Temple and Schur bounds for Fe₃ as a sulfide-bridged triangle

All 3 sites are Fe²⁺ (s = 2). H = Σ J Sᵢ·Sⱼ over 3 bonds (model values, cm⁻¹):
J = 60 on 2–3
J = 45 on 1–2
J = 40 on 1–3
Bound E(S), the lowest energy of total spin S, and find the ground state's spin.

Bounds are rounded outwards (lower ones down, upper ones up), and the terms of Schur's sum are rounded up. Errors and differences come from the printed numbers.

With S(…) summing spins, H is H₀ = 60 S₂·S₃ + 40 S₁·S(2,3) plus V = 5 S₁·S₂. If S(2,3) has spin a, H₀ has Kambe's levels ε = 10 a(a+1) + 20 S(S+1) − 480. Also 5 S₁·S₂ ≥ −5×2×(2 + 1) = −30.

By Weyl, a sector's nth level is at least its nth ε − 30; ρ is this bound for n = 2. Its first Kambe state has ⟨H⟩ = η ≥ E, where each bond of V adds J × projection factors × the dot product of the groups it joins. V's squared elements w to other states follow from 6j symbols, and only nonzero ones are listed. Temple gives E ≥ η − Σw/(ρ − η) if η < ρ. The Schur complement gives E ≥ L if L < ρ and Σ w/(ε − 30 − L) ≤ η − L.

S = 1, 3 multiplets: a = 1 at ε = −420, 2 at −380, 3 at −320.
  η = −420 + 5×(1/2)×(−3) = −427.5, and ρ = −410.
  To a = 2 at −380: w = 5²×63/20 = 78.75
  Temple: E ≥ −427.5 − 78.75/17.5 ≥ −432.00.
  Schur: L = −431.22 works, as 78.75/21.22 ≤ 3.712 ≤ 3.72.

S = 0, 1 multiplet: a = 2 at ε = −420.
  η = −420 + 5×(1/2)×(−6) = −435, which is E.

Diagonalization certifies −429.6458 ≤ E(1) ≤ −429.6457. Errors from that upper end, relative to η − E ≈ −427.5 + 429.6457 = 2.1457, with Schur and Ritz keeping the lowest Kambe states exactly:
  Weyl: ≥ −450 (949%)
  Temple: ≥ −432.00 (110%)
  1 state: ≥ −431.22 (73%), ≤ −427.5 (100%)
  2 states: ≥ −429.6489 (0.15%), ≤ −429.621 (1.2%)

For other spins Weyl gives E(2) ≥ −390 from a = 0, E(3) ≥ −250 from a = 1, E(4) ≥ −50 from a = 2, and no less for the rest. So S = 0 is lowest, by between −429.6458 + 435 = 5.3542 and −429.6457 + 435 = 5.3543 cm⁻¹.